Hydrogen in a hard sphere with a cubic field and a rhombic field

In atomic units and without spin, H = ½p² − 1/r − 0.0003(x⁴ + y⁴ + z⁴ − 3x²y² − 3y²z² − 3z²x²) + 0.02(x² − y²) in the continuum ball r < 6, with ψ = 0 at its wall. Enclose E, the lowest level with L_z ≡ 0 mod 2, odd parity in y and even parity in z. Levels are counted within that sector.

Bounds are rounded outwards (lower ones and floors down, upper ones up). Gaps come from the printed numbers.

Split off U = −0.0003(x⁴ + y⁴ + z⁴ − 3x²y² − 3y²z² − 3z²x²) + 0.02(x² − y²), which is at least −0.3888 − 0.72 = −1.1088 in the ball. The rest separates, and local energies bound its first levels:
level | orbital (m) | at least | with U = −1.1088
1 | 3d (2) | 0.1803 | −0.9285
2 | 5g (2) | 0.6875 | −0.4213
3 | 5g (4) | 0.6875 | −0.4213
4 | 4d (2) | 0.8020 | −0.3068
5 | 7i (2) | 1.3092 | 0.2004
6 | 7i (4) | 1.3092 | 0.2004
7 | 7i (6) | 1.3092 | 0.2004
8 | 6g (2) | 1.6100 | 0.5012
9 | 6g (4) | 1.6100 | 0.5012
10 | 5d (2) | 1.7164 | 0.6076
11 | 9l (2) | 2.0562 | 0.9474

Try f = r²(6 − r)Y(2, 2), where Y(ℓ, m) are normalized spherical harmonics with Condon–Shortley signs, taken real and going as sin mφ.
  (x⁴ + y⁴ + z⁴ − 3x²y² − 3y²z² − 3z²x²)Y(2, 2) = r⁴[−(4/21)Y(2, 2) − (20√3/231)Y(4, 2) + (5√10010/2002)Y(6, 6) + (5√182/462)Y(6, 2)], and ⟨r⁴⟩ = 54432/143.
  (x² − y²)Y(2, 2) = r²[(2√21/21)Y(4, 4)], and ⟨r²⟩ = 1008/55.
With ⟨½p²⟩ = 1/2 and ⟨1/r⟩ = 1/4, ⟨H⟩ ≈ 0.5 − 0.25 + 0.021751, so E ≤ 0.2718, and the variance is 0.1600. Temple's bound E ≥ ⟨H⟩ − variance/(ρ − ⟨H⟩) needs a floor ρ under level 2 but above ⟨H⟩, and −0.4213 is too low.

To raise it, replace U by sU − 1.1088(1 − s), so that every level rises with s. A floor ρ for one level then stays valid at larger s. There, each negative root of (H − ρ)v = μ(H − ρ)²v in a basis gives a floor ρ + 1/μ for one of the levels below (Lehmann). With 168 polynomials, and each s chosen beforehand from their Ritz values:
s | floor used | new floors, from level 1 | seconds, given the matrices
0.25 | 0.9474 for level 11 | −0.6502, −0.1611, −0.1310, −0.0225, 0.4552, 0.4734, 0.5036, 0.7652, 0.7899, 0.8935 | 0.01
0.3 | 0.8935 for level 10 | −0.5952, −0.1101, −0.0734, 0.0351, 0.5058, 0.5276, 0.5640, 0.8173, 0.8474 | 0.01
0.5 | 0.8173 for level 8 | −0.3772, 0.0912, 0.1554, 0.2670, 0.7066, 0.7432, 0.8049 | 0.01
0.55 | 0.8049 for level 7 | −0.3232, 0.1410, 0.2122, 0.3253, 0.7564, 0.7967 | 0.01
0.9 | 0.7564 for level 5 | 0.0472, 0.4846, 0.6061, 0.7347 | 0.01
1 | 0.7347 for level 4 | 0.1506, 0.5817, 0.7174 | 0.01
With ρ = 0.5817 as the floor for level 2, the single function f gives about 0.27175 − 0.1600/0.3100, so E ≥ −0.25. Four orthogonal functions, each normalized, do better:
function | row of H | row of H² | coefficient
r²(6 − r)Y(2, 2) | 0.2718, 0.2547, 0.1703, 0 | 0.23385, 0.65359, 0.21438, 0.14101 | 50
r²(6 − r)(r − 21/5)Y(2, 2) | 0.2547, 1.0542, 0.1056, 0.1306 | 0.65359, 2.57310, 0.33013, 0.58806 | −12
r⁴(6 − r)Y(4, 4) | 0.1703, 0.1056, 0.8461, 0.5114 | 0.21438, 0.33013, 1.49481, 3.24645 | −8
r⁴(6 − r)(r − 33/7)Y(4, 4) | 0, 0.1306, 0.5114, 2.2198 | 0.14101, 0.58806, 3.24645, 11.60732 | 2
That mixture has ⟨H⟩ ≈ 450.096/2712 ≈ 0.1660, ⟨H²⟩ ≈ 100.9102/2712 ≈ 0.03721 and variance 0.00965, so 0.142 ≤ E ≤ 0.166.

Lehmann's lower bound is Temple's for the best mixture. Here it and Ritz's upper bound use polynomials in r, x, y and z that vanish at the wall, and Δ ≈ 0.431 is the distance to level 2.
degree | functions | Lehmann from 0.5817 | Ritz | gap/Δ | seconds, given the matrices
3 | 1 | −0.25 | 0.28 | 1.2 | 0.004
4 | 2 | 0.133 | 0.197 | 0.15 | 0.004
5 | 5 | 0.147 | 0.168 | 0.049 | 0.004
6 | 8 | 0.1490 | 0.1565 | 0.017 | 0.004
7 | 14 | 0.1499 | 0.1526 | 0.0063 | 0.004
9 | 30 | 0.15056 | 0.15075 | 4.4e-4 | 0.005
11 | 55 | 0.150600 | 0.150613 | 3.0e-5 | 0.006
13 | 91 | 0.1506046 | 0.1506066 | 4.6e-6 | 0.008
16 | 168 | 0.150606306 | 0.150606321 | 3.5e-8 | 0.02
The first floor, −0.4213, is below E itself.

The best function has ⟨x⁴ + y⁴ + z⁴ − 3x²y² − 3y²z² − 3z²x²⟩ ≈ −20.5 (f has −72.5) and ⟨x² − y²⟩ ≈ −4.36 (f has 0), and its largest weights are 0.9084 on Y(2, 2), 0.0827 on Y(4, 4), 0.0050 on Y(6, 6), 0.0031 on Y(4, 2) and 2.9e-4 on Y(6, 4) (uncertified).

Scaling the applied fields:
factor | steps in s | level 2's floor before | after | lower | upper
0.1 | 1 | 0.5766 | 0.6714 | 0.181371 | 0.181372
0.3 | 1 | 0.3548 | 0.6661 | 0.181031 | 0.181032
0.7 | 4 | −0.0887 | 0.6217 | 0.169770 | 0.169771
1 | 6 | −0.4213 | 0.5817 | 0.150606 | 0.150607
1.3 | 6 | −0.7540 | 0.2248 | 0.120533 | 0.120534